Choosing moments to bound the energy of a C₉H₉ cation with one triangle in the Hubbard model

The neutral parent is C₉H₉, with the SMILES [CH2]C1=C(C(=C)C=C)C1=C. Its nine carbons, numbered in that order, have one π orbital each, and the nine bonds are 1–2–3–4–5, 6–7, 8–9, 2–8, 3–8 and 4–6. The Hamiltonian is H = −t Σ hᵢⱼ + U Σ nᵢ↑nᵢ↓, where hᵢⱼ = Σσ (c†ᵢσ cⱼσ + h.c.) hops along a bond. Here t = 1 and U = 2, so energies are in units of t.

E₀ is the lowest energy of this finite lattice model with eight π electrons. Which of 10 families of constraints raise a lower bound on it most?

Bounds are rounded outwards (lower ones down, upper ones up), and in the table of candidates, shares between 1.5% and 2% are rounded down. Unless stated otherwise, gaps and percentages come from the printed numbers.

The Hückel levels are −2.481, −1.618, −0.689, −0.618, 0, 0.618, 1.170, 1.618 and 2, so eight free electrons close a shell below a gap of 0.618, at a total of −10.81. With the interaction, the best determinant found, which breaks spin symmetry with |n↑ − n↓| up to 0.68, gives E₀ ≤ −7.326, and a Lanczos vector of spin 0 over 15,876 determinants gives E₀ ≤ −7.959. Their difference, 0.633, serves as the correlation energy.

A ground state makes the matrix ⟨A†B⟩ positive semidefinite for A, B in any list of operators, and has ⟨A†(Σnᵢ − 8)⟩ = 0, so the least ⟨H⟩ under these conditions is a lower bound. The first list has 1, cᵢσ, nᵢ, nᵢ↑nᵢ↓, cᵢ↑cᵢ↓, the spins Sᵢ and their adjoints. Averaging over spin rotations and the symmetry (1↔9, 2↔8) leaves 180 unknown moments, and the bound is −10.813. No state has the optimal moments found. They make atom 6 empty, single and double with probabilities p₀ = 0.000, p₁ = 1.000 and p₂ = 0.000, for which Cauchy–Schwarz limits √(⟨h₄₆⟩² + ⟨h₆₇⟩²) to √(8p₁)(√p₀ + √p₂) = 0.00, yet they have √(0.809² + 1.824²) = 2.00.

At atom 2 the equations of motion are
  [c₂↑, H] = −c₁↑ − c₃↑ − c₈↑ + 2n₂↓c₂↑,
  [n₂↓c₂↑, H] = 2n₂↓c₂↑ − (n₂↓c₁↑ − S⁻₂c₁↓ + c†₁↓c₂↑c₂↓) − (n₂↓c₃↑ − S⁻₂c₃↓ + c†₃↓c₂↑c₂↓) − (n₂↓c₈↑ − S⁻₂c₈↓ + c†₈↓c₂↑c₂↓).
They suggest some of these 10 candidates, each taken together with adjoints, spin-rotated images and i ↔ j:
- Hubbard operators: nᵢ↓cᵢ↑ on the 9 atoms
- spin-flip hops: c†ᵢ↑cⱼ↓ on the 9 bonds
- singlet pairs: cᵢ↑cⱼ↓ − cᵢ↓cⱼ↑ on the 9 bonds
- spin-dressed electrons: Sᶻᵢcⱼ↑ + S⁻ᵢcⱼ↓ on the 9 bonds
- charge-dressed electrons: nᵢcⱼ↑ on the 9 bonds
- electron triples: cᵢ↑cᵢ↓cⱼ↑ on the 9 bonds
- spin twists: Sᵢ×Sⱼ on the 9 bonds
- distant spin dressings: Sᶻᵢcₖ↑ + S⁻ᵢcₖ↓ on the 10 pairs i, k two bonds apart
- distant pair dressings: c†ₖ↓cᵢ↑cᵢ↓ on the 10 pairs i, k two bonds apart
- two-site density matrices: ρ ⪰ 0 on the 9 bonds

Each round tries every candidate left. The table gives the share of the remaining gap that it closes, and the best is kept. A row ends when its family is kept. Nothing tried in round 6 reaches 2%, so we stop there. Figures for sets whose bounds aren't printed use unrounded values.

candidate | round 1 | round 2 | round 3 | round 4 | round 5 | round 6
Hubbard operators | 85%
spin-flip hops | 11% | 0% | 1% | 0.2% | <0.1% | <0.1%
singlet pairs | 38% | 0% | 0% | 0% | 0% | 1%
spin-dressed electrons | 0% | 65%
charge-dressed electrons | 49% | 28% | 26% | 24%
electron triples | 0% | 0% | <0.1% | <0.1% | 0.3% | 1%
spin twists | 0% | 0% | 1% | 0.1% | 0% | 0%
distant spin dressings | 0% | 40% | 48%
distant pair dressings | 1% | 9% | 10% | 7% | 13%
two-site density matrices | 44% | 15% | 5% | 1.6% | 1% | 1.5%

round | added | moments | largest block | seconds for the kept set | E₀ ≥ | gap/correlation energy
1 | Hubbard operators | 250 | 14 | 0.1 | −8.398 | 69%
2 | spin-dressed electrons | 475 | 27 | 0.4 | −8.113 | 24%
3 | distant spin dressings | 863 | 41 | 1.2 | −8.039 | 13%
4 | charge-dressed electrons | 1293 | 54 | 3.3 | −8.020 | 9.6%
5 | distant pair dressings | 1911 | 68 | 7.6 | −8.012 | 8.4%

The spin-dressed electrons work together with the Hubbard operators: they raise the bound by under 0.001 in round 1, but by 0.285 in round 2. Once the Hubbard operators are in, the gain from charge-dressed electrons falls from 1.400 to 0.121. Leaving one family out of the final set multiplies its gap by 9.3 (Hubbard operators), 3.3 (spin-dressed electrons), 1.82 (distant spin dressings), 1.41 (charge-dressed electrons) and 1.15 (distant pair dressings).

Here are some uncertified moments of the optima found, beside the symmetry-averaged trial state's. Spin correlations are left out where the energy needn't fix them yet.

moment | round 1 | round 2 | round 5 | trial state
⟨n₁⟩ | 0.916 | 0.914 | 0.909 | 0.906
⟨n₂⟩ | 0.855 | 0.873 | 0.871 | 0.872
⟨n₃⟩ | 0.801 | 0.715 | 0.701 | 0.683
⟨n₄⟩ | 0.916 | 0.927 | 0.936 | 0.944
⟨n₅⟩ | 0.902 | 0.861 | 0.852 | 0.850
⟨n₁↑n₁↓⟩ | 0.055 | 0.079 | 0.085 | 0.087
⟨n₂↑n₂↓⟩ | 0.115 | 0.129 | 0.133 | 0.140
⟨n₃↑n₃↓⟩ | 0.068 | 0.076 | 0.082 | 0.082
⟨n₄↑n₄↓⟩ | 0.138 | 0.151 | 0.159 | 0.165
⟨n₅↑n₅↓⟩ | 0.056 | 0.069 | 0.078 | 0.086
⟨h₁₂⟩ | 1.297 | 1.288 | 1.285 | 1.294
⟨h₂₃⟩ | 0.969 | 1.002 | 1.004 | 1.006
⟨h₂₈⟩ | 0.815 | 0.778 | 0.782 | 0.783
⟨h₃₄⟩ | 0.879 | 0.883 | 0.891 | 0.873
⟨h₄₅⟩ | 1.353 | 1.374 | 1.400 | 1.436
⟨S₁·S₂⟩ | – | −0.276 | −0.268 | −0.269
⟨S₂·S₃⟩ | – | −0.139 | −0.126 | −0.123
⟨S₂·S₈⟩ | – | −0.083 | −0.078 | −0.078
⟨S₃·S₄⟩ | – | −0.096 | −0.090 | −0.086

The mean occupations per one-electron orbital, each rounded on its own, are:

level | round 1 | round 2 | round 5 | trial state
−2.481 | 1.977 | 1.966 | 1.962 | 1.966
−1.618 | 1.938 | 1.945 | 1.938 | 1.938
−0.689 | 1.667 | 1.779 | 1.834 | 1.861
−0.618 | 1.603 | 1.734 | 1.761 | 1.780
0.000 | 0.622 | 0.323 | 0.252 | 0.195
0.618 | 0.120 | 0.131 | 0.119 | 0.124
1.170 | 0.053 | 0.059 | 0.063 | 0.068
1.618 | 0.018 | 0.036 | 0.036 | 0.035
2.000 | 0.003 | 0.028 | 0.033 | 0.033

With the multipliers checked in interval arithmetic, the families kept give −8.012 ≤ E₀ ≤ −7.959. For other values of U, here is the bracket with the first list and Hubbard operators, and the share of it that one more family closes.

U | 1 | 4 | 8 | 16
E₀ ≤ | −9.200 | −6.308 | −4.739 | −3.678
E₀ ≥ | −9.356 | −7.162 | −5.903 | −4.939
spin-flip hops | 0% | 0% | 0% | 0%
singlet pairs | 0% | 0% | 0% | 0%
spin-dressed electrons | 68% | 62% | 61% | 63%
charge-dressed electrons | 34% | 25% | 30% | 45%
electron triples | 0% | 0% | 0% | 0%
spin twists | 0% | 0% | 0% | 0%
distant spin dressings | 46% | 35% | 35% | 33%
distant pair dressings | 13% | 6% | 5% | 3%
two-site density matrices | 7% | 22% | 38% | 60%